Moment hierarchy for the transverse-field Ising ferromagnet on the anisotropic triangular lattice, J = (−0.6, −1), h = 3.5

Spins 1/2 with Pauli matrices X, Y, Z sit on the infinite anisotropic triangular lattice. Its 2D cell has one site (A), and A(0,1) is A shifted by (0,1) cells. Each cell's three bonds form two symmetry classes:
class 1, J₁ = −0.6: A–A(0,1), A–A(1,−1) (making a connected net)
class 2, J₂ = −1: A–A(1,0) (making chains)
H = Σ J ZᵢZⱼ − h Σ Xᵢ counts each bond once, with h = 3.5. Bound the ground-state energy per site, e.

Bounds and proved ranges are rounded outwards (lower ends down, upper ends up). Gaps and percentages come from the printed numbers.

Let z₁, z₂ be the means of ⟨ZZ⟩ over each class and x that of ⟨X⟩ over the sites. Then e = −1.2 z₁ − z₂ − 3.5 x. Squares give a first bound. Products are symmetrized, so that anticommuting strings cancel, and a string outside H is bounded by ±1.
Call A site 0 and A(0,1), A(0,−1), A(1,−1), A(−1,1), A(1,0), A(−1,0) sites 1 to 6, with T₁ = Z₀Z₁+Z₀Z₂+Z₀Z₃+Z₀Z₄, T₂ = Z₀Z₅+Z₀Z₆ and T₃ = X₀. For V = −1.18 + 0.1 T₁ + 0.15 T₂ + T₃,
  0 ≤ V² = 1.3924 − 0.236 T₁ − 0.354 T₂ − 2.36 T₃ + 0.01 T₁² + 0.03 T₁T₂ + 0.2 T₁T₃ + 0.0225 T₂² + 0.3 T₂T₃ + T₃².
On average T₁ = 4z₁, T₂ = 2z₂, T₃ = x, T₁² ≤ 12 + 4z₂, T₁T₂ ≤ 4 + 4z₁, T₁T₃ = 0, T₂² ≤ 4, T₂T₃ = 0 and T₃² = 1, so −0.824 z₁ − 0.668 z₂ − 2.36 x ≥ −2.7224.
Multiplying by 1.456 gives e ≥ −3.96382 + R, with the remainder R = −0.00026 z₁ − 0.0274 z₂ − 0.06384 x (rounded away from zero). Since z₁ ≤ 1, z₂ ≤ 1 and x ≤ 1, R ≥ −0.0915. So e ≥ −4.0554.

Any state bounds e from above. These repeat a unit along the given cell vectors, perhaps with commuting or disjoint gates on top, so that interval arithmetic can evaluate them on the infinite lattice.
optimized unit | repeated by | e ≤
one unentangled spin | (1,0) (0,1) | −3.5920
one spin with 3 commuting gates exp(−iθSᶻSᶻ), one a bond, in local axes | (1,0) (0,1) | −3.6509
one 16-site cluster | (4,0) (2,−4) | −3.6329
one 16-site cluster joined by three 4-site gates | (4,0) (2,−4) | −3.6534

The matrix ⟨P†Q⟩ over any list of operators is positive semidefinite in every state. A ground state averaged over symmetries keeps its energy, so entries can be equated under translations and 4 point operations, and many vanish or coincide by spin symmetries and time reversal. Optimizing over the remaining entries, or moments, is a semidefinite program, whose dual certificate is verified in interval arithmetic. The list is centred on A, with 1 included, and reach is the sum of an operator's sites' distances from the centre, in bonds. For example, with A, A(0,1), A(1,0), A(0,−1) as sites 0 to 3, the matrix's real part includes
P \ Q | Z₀ | Z₁ | Z₂ | Z₃ | iY₀
Z₀ | 1 | z₁ | z₂ | z₁ | x
Z₁ | z₁ | 1 | z₁ | ⟨Z₁Z₃⟩ | 0
Z₂ | z₂ | z₁ | 1 | ⟨Z₂Z₃⟩ | 0
Z₃ | z₁ | ⟨Z₁Z₃⟩ | ⟨Z₂Z₃⟩ | 1 | 0
iY₀ | x | 0 | 0 | 0 | 1

rung | operators added (how many) | moments | e ≥ | relative gap to −3.6534 | uncertified z₁, z₂, x | seconds
1 | X, Y, Z to reach 1 (21); H's own bond strings to reach 1 (6) | 26 | −3.7706 | 3.2% | 0.36, 0.39, 0.84 | <0.1
2 | X, Y, Z to reach 2 (57); H's own bond strings to reach 4 (42) | 158 | −3.7097 | 1.5% | 0.33, 0.35, 0.85 | 0.1
3 | other Pauli strings on bonds to reach 2 (96) | 480 | −3.6921 | 1.1% | 0.28, 0.31, 0.87 | 0.3
4 | products of spins two steps apart to reach 2 (189) | 1326 | −3.6874 | 0.93% | 0.26, 0.29, 0.88 | 2
5 | X, Y, Z to reach 6 (381); H's own bond strings to reach 6 (90); other Pauli strings on bonds to reach 4 (336) | 6057 | −3.6714 | 0.49% | 0.24, 0.27, 0.89 | 87
Three-spin products live on connected triples.

Starting from rung 4's −3.6874, each group of operators is either dropped or extended by one shell, and the extensions' gains were used to choose rung 5:
operators | e ≥ if dropped | next reach (how many) | moments | e ≥ if extended
X, Y, Z | −3.6892 | 3 (111) | 1740 | −3.6780
H's own bond strings | −3.6880 | 5 (72) | 1628 | −3.6870
other Pauli strings on bonds | −3.6917 | 3 (240) | 2280 | −3.6858
products of spins two steps apart | −3.6921 | 3 (405) | 2931 | −3.6856
three-spin products | absent | 2 (405) | 2040 | −3.6857
Dropping products of spins two steps apart costs most, 0.0047 or 14% of that rung's gap. Of the extensions that were run, that of X, Y, Z gains most, 0.0094 or 28% of that rung's gap.

Rung 5 raises the −4.0554 worked out above to −3.6714, with a separate certificate that isn't printed. So −3.6714 ≤ e ≤ −3.6534, which is 0.0614 to 0.0794 below the unentangled state's −3.5920. Quantum Monte Carlo on 900 sites at temperature 1/10 gives an uncertified −3.6645 ± 0.0011. Minimizing and maximizing a mean under rung 4 and e ≤ −3.6534 bounds it too.
symmetry-averaged mean | rung 5, uncertified | best trial state | proved range
z₁ | 0.239 | 0.250 | 0.098 to 0.457
z₂ | 0.272 | 0.286 | 0.129 to 0.478
x | 0.889 | 0.877 | 0.752 to 0.967
ZZ on A–A(1,1) (2 steps) | 0.176 | not run | 0.024 to 0.434
ZZ on A–A(1,−2) (2 steps) | 0.164 | not run | −0.022 to 0.435
ZZ on A–A(2,1) (3 steps) | 0.146 | not run | −0.077 to 0.440
ZZ on A–A(1,2) (3 steps) | 0.141 | not run | not run
ZZ on A–A(2,2) (4 steps) | 0.132 | not run | not run

At other values of h, rung 4 and a state with commuting gates, its repeating unit and angles chosen afresh for each row, give these bounds, beside the rung's uncertified means:
h | e ≥ | e ≤ | relative gap | z₁ | z₂ | x | ZZ on A–A(1,1)
0.5 | −2.2285 | −2.2284 | 0.0045% | 0.99 | 0.99 | 0.11 | 0.99
1.5 | −2.4588 | −2.4573 | 0.061% | 0.88 | 0.88 | 0.35 | 0.88
2.5 | −2.9358 | −2.9236 | 0.42% | 0.64 | 0.65 | 0.61 | 0.62
4.5 | −4.6200 | −4.6079 | 0.26% | 0.12 | 0.15 | 0.96 | 0.06
5.5 | −5.5919 | −5.5867 | 0.093% | 0.08 | 0.11 | 0.98 | 0.03
7.5 | −7.5637 | −7.5620 | 0.022% | 0.05 | 0.07 | 0.99 | 0.01